A sum of squares for a compass model in a field on an infinite decorated chain of three sites per cell

Each site has a spin ½ with Pauli matrices X, Y, Z, and a string is a product of these. H is the sum of h over all shifts of the site numbers by multiples of 3. Enclose the ground-state energy per cell, e₀, for
  (a) h = −2Z₁Z₃ − 2X₂X₃ − 2Z₂Z₅ − Y₁ − Y₂ − Y₃
  (b) h = X₁X₃ + Z₂Z₃ + X₂X₅ − X₁ − X₂ − X₃
  (c) h = 2X₁X₃ + 3Z₂Z₃ + 3X₂X₅ − Y₁ − Y₂ − 2Y₃

Bounds are rounded outwards (lower ones down, upper ones up). Unless stated otherwise, percentages come from the rounded numbers as printed.

(a) Giving each term its own lowest eigenvalue, e₀ ≥ −9. The aim is to write the energy as a constant plus squares A†A, whose means cannot be negative. H is unchanged by shifts. Average the ground state over them, and write ≃ between operators that then have equal means. In A†A, two strings with real coefficients leave a cross term only if they commute, and a relative factor i reverses that. Take
  A₁ = 5 − 3X₂X₃ − 5Z₂Z₅ − 3Y₂ − iX₅Z₆ + iZ₄X₅Y₆
    A₁†A₁ = 70 − 30X₂X₃ − 50Z₂Z₅ − 30Y₂ − 10Z₂Y₅Z₆ + 10Z₂Z₄Y₅Y₆
  A₂ = 3 − 2Z₁Z₃ − 2Y₁
    A₂² = 17 − 12Z₁Z₃ − 12Y₁
  A₃ = 2X₅ − 3X₆ + 2iZ₆ + iZ₂Y₅ − 2iZ₄Y₆
    A₃†A₃ = 22 − 12X₅X₆ − 4Z₂Z₅ − 12Y₆ − 12Z₄Z₆ + 4Z₂Y₅Z₆ − 4Z₂Z₄Y₅Y₆ ≃ 22 − 12X₂X₃ − 4Z₂Z₅ − 12Y₃ − 12Z₁Z₃ + 4Z₂Y₅Z₆ − 4Z₂Z₄Y₅Y₆
Let W = 2A₁†A₁ + 5A₂² + 5A₃†A₃, and compare it with the energy term by term:
operator | coefficient in W | in 60h
Z₁Z₃ | 5·(−12) + 5·(−12) = −120 | −120
X₂X₃ | 2·(−30) + 5·(−12) = −120 | −120
Z₂Z₅ | 2·(−50) + 5·(−4) = −120 | −120
Y₁ | 5·(−12) = −60 | −60
Y₂ | 2·(−30) = −60 | −60
Y₃ | 5·(−12) = −60 | −60
Z₂Y₅Z₆ | 2·(−10) + 5·4 = 0 | 0
Z₂Z₄Y₅Y₆ | 2·10 + 5·(−4) = 0 | 0
1 | 2·70 + 5·17 + 5·22 = 335 | 0
So 60h ≃ W − 335. As ⟨W⟩ ≥ 0, e₀ ≥ −67/12 ≥ −5.5834.

For an upper bound, take the state (unnormalized, with Z = 1 on ↑), repeated every three sites:
  |↑↑↓⟩ + 5|↑↓↑⟩ + 2i|↑↓↓⟩ − |↓↑↑⟩ + i|↓↑↓⟩ + 2i|↓↓↑⟩ − 5|↓↓↓⟩ on sites 1, 2 and 3, with ⟨Y₁⟩ = 42/61, ⟨Y₂⟩ = 10/61, ⟨Z₂⟩ = −55/61, ⟨Y₃⟩ = 38/61, ⟨Z₁Z₃⟩ = 41/61, ⟨X₂X₃⟩ = 24/61
A term's mean is the product of its parts' means in the blocks. This gives ⟨h⟩ = −2·(41/61) − 2·(24/61) − 2·(−55/61)·(−55/61) − 42/61 − 10/61 − 38/61 ≤ −5.2324.

Hence −5.5834 ≤ e₀ ≤ −5.2324, a gap of 6.7% of the trial energy's depth below the spectrum's mean (at 0). A ring of 12 sites gives −5.304 (uncertified). Of the unrounded lower bound's slack in that ring, in shares rounded to add up, the squares in turn hold 81%, 11%, 8%.

(b) Term by term, e₀ ≥ −6. Average as before. Take
  A₁ = 1 + X₁X₃ − X₁ − X₃
    A₁² = 4 + 4X₁X₃ − 4X₁ − 4X₃
  A₂ = 4 + X₂X₅ − X₂ + 4Z₅Z₆ − 2X₅ + 2iX₂Y₅Z₆
    A₂†A₂ = 42 + 28X₂X₅ − 12X₂ + 28Z₅Z₆ − 18X₅ ≃ 42 + 28X₂X₅ − 30X₂ + 28Z₂Z₃
Let W = 15A₁² + 2A₂†A₂:
operator | in W | in 60h
X₁X₃ | 15·4 = 60 | 60
Z₂Z₃ | 2·28 = 56 | 60
X₂X₅ | 2·28 = 56 | 60
X₁ | 15·(−4) = −60 | −60
X₂ | 2·(−30) = −60 | −60
X₃ | 15·(−4) = −60 | −60
1 | 15·4 + 2·42 = 144 | 0
So 60h ≃ W − 144 + 4Z₂Z₃ + 4X₂X₅. As ⟨W⟩ ≥ 0 and no string's mean exceeds 1 in size, e₀ ≥ (−144 − 4 − 4)/60 = −38/15 ≥ −2.5334.

For an upper bound, take these blocks side by side, repeated every six sites:
  |↑↑⟩ + |↓↑⟩ on sites 1 and 3, with ⟨X₁⟩ = ⟨Z₃⟩ = 1, ⟨X₃⟩ = ⟨X₁X₃⟩ = 0
  |↑↑⟩ + |↓↑⟩ on sites 4 and 6, with ⟨X₄⟩ = ⟨Z₆⟩ = 1, ⟨X₆⟩ = ⟨X₄X₆⟩ = 0
  |↑↑⟩ − 2|↑↓⟩ + |↓↑⟩ − 4|↓↓⟩ on sites 5 and 8, with ⟨X₅⟩ = 9/11, ⟨Z₅⟩ = ⟨X₈⟩ = ⟨X₅X₈⟩ = −6/11, ⟨Z₈⟩ = −9/11
The terms of h and of its shift by 3 give e₀ ≤ [−9/11 + (−6/11)·(9/11) − 1 + 6/11 − 6/11 − 6/11 − 1 − 9/11]/2 = −280/121 ≤ −2.3140.

Hence −2.5334 ≤ e₀ ≤ −2.3140, a gap of 9.5% of the trial energy's depth below the spectrum's mean (at 0). A ring of 12 sites gives −2.384. The squares hold 0%, 65%, and the leftover terms 35%.

(c) Term by term, e₀ ≥ −12. Average as before. Take
  A₁ = 3X₁X₃ + 2Y₁ − 4iZ₁X₃
    A₁†A₁ = 29 − 24Y₁ + 16X₁X₃
  A₂ = 3 + 8Z₂Z₃ + 6iZ₂X₃ + iX₂Z₅ + 4iX₁Z₂Y₃ + iX₂Y₅Z₆
    A₂†A₂ = 127 + 48Z₂Z₃ − 96Y₃ − 16Y₂Z₃Z₅ + 64X₁X₃ − 16Y₂Z₃Y₅Z₆
  A₃ = 3 + 3X₂X₅ + Z₅Z₆ − Y₅ − iY₂Z₃X₅
    A₃†A₃ = 21 + 18X₂X₅ + 6Z₅Z₆ − 6Y₅ + 6Z₂Z₃ + 2Y₂Z₃Y₅Z₆ + 2Y₂Z₃Z₅ ≃ 21 + 18X₂X₅ + 12Z₂Z₃ − 6Y₂ + 2Y₂Z₃Y₅Z₆ + 2Y₂Z₃Z₅
Let W = 2A₁†A₁ + A₂†A₂ + 8A₃†A₃:
operator | in W | in 48h
X₁X₃ | 2·16 + 64 = 96 | 96
Z₂Z₃ | 48 + 8·12 = 144 | 144
X₂X₅ | 8·18 = 144 | 144
Y₁ | 2·(−24) = −48 | −48
Y₂ | 8·(−6) = −48 | −48
Y₃ | −96 | −96
Y₂Z₃Z₅ | −16 + 8·2 = 0 | 0
Y₂Z₃Y₅Z₆ | −16 + 8·2 = 0 | 0
1 | 2·29 + 127 + 8·21 = 353 | 0
So 48h ≃ W − 353. Thus e₀ ≥ −353/48 ≥ −7.3542.

For an upper bound, take these blocks side by side, repeated every six sites:
  (4 − i)|↑↑↑⟩ + (1 + 3i)|↑↑↓⟩ + 6|↑↓↑⟩ + 2i|↑↓↓⟩ + 2i|↓↑↑⟩ + (−6 + i)|↓↑↓⟩ + 3i|↓↓↑⟩ − 4|↓↓↓⟩ on sites 1, 2 and 3, with ⟨Y₁⟩ = 106/133, ⟨X₂⟩ = 120/133, ⟨Y₂⟩ = 24/133, ⟨Y₃⟩ = 14/19, ⟨X₁X₃⟩ = −74/133, ⟨Z₂Z₃⟩ = −51/133
  4|↑↑↑⟩ + 3i|↑↑↓⟩ + (−6 + i)|↑↓↑⟩ − 2i|↑↓↓⟩ + 2i|↓↑↑⟩ − 6|↓↑↓⟩ + (−1 − 3i)|↓↓↑⟩ + (4 − i)|↓↓↓⟩ on sites 4, 5 and 6, with ⟨Y₄⟩ = 106/133, ⟨X₅⟩ = −120/133, ⟨Y₅⟩ = 24/133, ⟨Y₆⟩ = 14/19, ⟨X₄X₆⟩ = −74/133, ⟨Z₅Z₆⟩ = −51/133
The terms of h and of its shift by 3 give e₀ ≤ [2·(−74/133) + 3·(−51/133) + 3·(120/133)·(−120/133) − 106/133 − 24/133 − 2·(14/19) + 2·(−74/133) + 3·(−51/133) + 3·(−120/133)·(120/133) − 106/133 − 24/133 − 2·(14/19)]/2 ≤ −7.1564.

Hence −7.3542 ≤ e₀ ≤ −7.1564, a gap of 2.8% of the trial energy's depth below the spectrum's mean (at 0). A ring of 12 sites gives −7.212. The squares hold 17%, 22%, 61%.